Bounds on the strength of the ³A₂ → ³B₂ line of triplet SeO

SeO has a bond of 1.65 Å, with z pointing from Se to O. Ĥ is the Coulomb Hamiltonian of 12 electrons (30 more are frozen) in 8 orbitals: 8σ² 9σ² 10σ² 4π⁴ 5π² of Hartree–Fock (ROHF) in cc-pVTZ, and the virtual combination closest to the STO-3G space. Its rounded integrals define a finite-basis problem, not the continuum one. Energies are in mEh, with totals counted from E(ROHF) = −2474.713 Eh. The spin-averaged Fock levels are 8σ −1317 (76% on O), 9σ −847 (73% on Se), 10σ −547 (58% on O), 4π −526 (69% on O), 5π −190 (71% on Se) and 11σ 340 (61% on Se). Percentages are uncertified weights of orbitals on atoms and, below, of vectors in excitations i → a of the ROHF determinant (only the largest are listed). The active orbitals are then relaxed to minimize the mean energy of the two states below (CASSCF), and keep their names.

ψ₀ is the lowest of 96 ³A₂ states and ψ₁ the lowest of 96 ³B₂ states (in C₂v), ω above it. In the full point group, either may be one component of a degenerate level. Bound T = |⟨ψ₁|Σx|ψ₀⟩|, with the sum over electrons, in bohr, and this component's oscillator strength f = ⅔ωT² (ω in Eh), given sharp floors under the next level of each symmetry. The trial pairs φ₀, φ₁ start from the determinant with ROHF's occupations and its best combination of single excitations (rank 0/1), and are improved by the Ritz method in their Krylov spaces. Bounds are rounded outwards. Widths are taken from the printed bounds; other table entries, intermediate steps and diagnostics use unrounded values.

As an exception, the bounds on f come from the printed ones on T and ω. The sines s₀ and s₁ and the margin e are rounded up, and the percentage after “at least” down.

ψ₁ is 95% 10σ → 5π. The second levels, rounded down and proved by untimed Cholesky factorizations, are β = 58 for ³A₂ (97% 4π → 5π) and 232 for ³B₂ (79% 5π → 11σ). Filling the highest eigenvalues of x in these orbitals, 1.15, 0.67, 0, 0, 0, 0 and −0.67, with 12 electrons gives ‖Σx‖ ≤ 3.0.

A trial state with mean energy E and spread σ is within an angle tan θ ≤ σ/(β − E) of its target; call the resulting sines s₀ and s₁. Let t = |⟨φ₁|Σx|φ₀⟩|, and let Δ_j = √(‖Σx φ_j‖² − t²) be the size of whatever else the operator makes of φ_j. Splitting each ψ along and across its φ, Cauchy–Schwarz puts T within e = s₁Δ₀ + s₀Δ₁ + s₀s₁‖Σx‖ of t cos θ₀ cos θ₁.

At Krylov 8, tan θ₀ ≤ 7.202/(58 + 73.828) and tan θ₁ ≤ 2.529/(232 − 115.175), so s₀ = 0.0546 and s₁ = 0.0217. There t = 0.1948, Δ₀ = 0.988 (83% 9σ → 5π and 4.1% 4π → 11σ) and Δ₁ = 0.416 (36% 4π → 5π and 26% 10σ 4π → 5π 11σ). So e = 0.0217×0.988 + 0.0546×0.416 + 0.0546×0.0217×3.0 ≈ 0.048, and T lies between 0.9983×0.1948 − e and 0.1948 + e, in [0.146, 0.243]. Temple's corrections σ²/(β − E) are 0.393 and 0.0547, which put ω in [188.94, 189.40] about E₁ − E₀ = 189.003.
trial pair | dimensions | ms | t | Δ₀ | Δ₁ | s₀ | s₁ | T | ω | f
rank 0/1 | 1/7 | 0.1 | 0.2257 | 1.05 | 0.409 | 0.990 | 0.969 | [0, 4.6] | [−841, 2280] | ≤ 33
Krylov 2 | 2/2 | 0.1 | 0.2078 | 1.03 | 0.414 | 0.758 | 0.719 | [0, 2.9] | [63, 332] | [0, 1.9]
Krylov 4 | 4/4 | 0.2 | 0.2004 | 1.01 | 0.412 | 0.392 | 0.185 | [0, 0.77] | [181, 209] | [0, 0.083]
Krylov 6 | 6/6 | 0.3 | 0.1969 | 0.993 | 0.413 | 0.207 | 0.0552 | [0.01, 0.38] | [188.0, 194.3] | [0, 0.019]
Krylov 8 | 8/8 | 0.5 | 0.1948 | 0.988 | 0.416 | 0.0546 | 0.0217 | [0.146, 0.243] | [188.94, 189.40] | [0.0026, 0.0075]
Krylov 12 | 12/12 | 0.6 | 0.1934 | 0.986 | 0.415 | 0.00456 | 0.00603 | [0.185, 0.202] | [189.051, 189.059] | [0.00431, 0.00515]
Krylov 16 | 16/16 | 0.8 | 0.1931 | 0.985 | 0.416 | 0.000792 | 0.00118 | [0.1915, 0.1946] | [189.054, 189.055] | [0.00462, 0.00478]

At Krylov 16, 78% of e comes from the upper state's angle alone; the upper state is 117 below its β, and the lower one 132. T's interval, of first order in the errors, is 1.6% of its middle wide, while ω's, of second order, is 0.00053%. This space has no diffuse or outer correlating orbitals, so the real line can lie far from the model's. The starting pair gives f = 0.00526, at least 10% too high.

Varying Se–O, with new orbitals, Krylov 16 gives (omitting any geometry where the exact T or ω is too small, or ψ₁ is far from the starting φ₁):
Se–O | upper state | s₀ | s₁ | T | ω
1.40 Å | 96% 10σ → 5π | 0.000167 | 0.000293 | [0.32286, 0.32364] | [239.678, 239.679]
1.65 Å | 95% 10σ → 5π | 0.000792 | 0.00118 | [0.1915, 0.1946] | [189.054, 189.055]
1.90 Å | 87% 10σ → 5π | 0.00503 | 0.0468 | [0.077, 0.173] | [149.575, 149.661]

So T falls at each step from 1.40 Å to 1.90 Å. The energy ω falls at each step from 1.40 Å to 1.90 Å.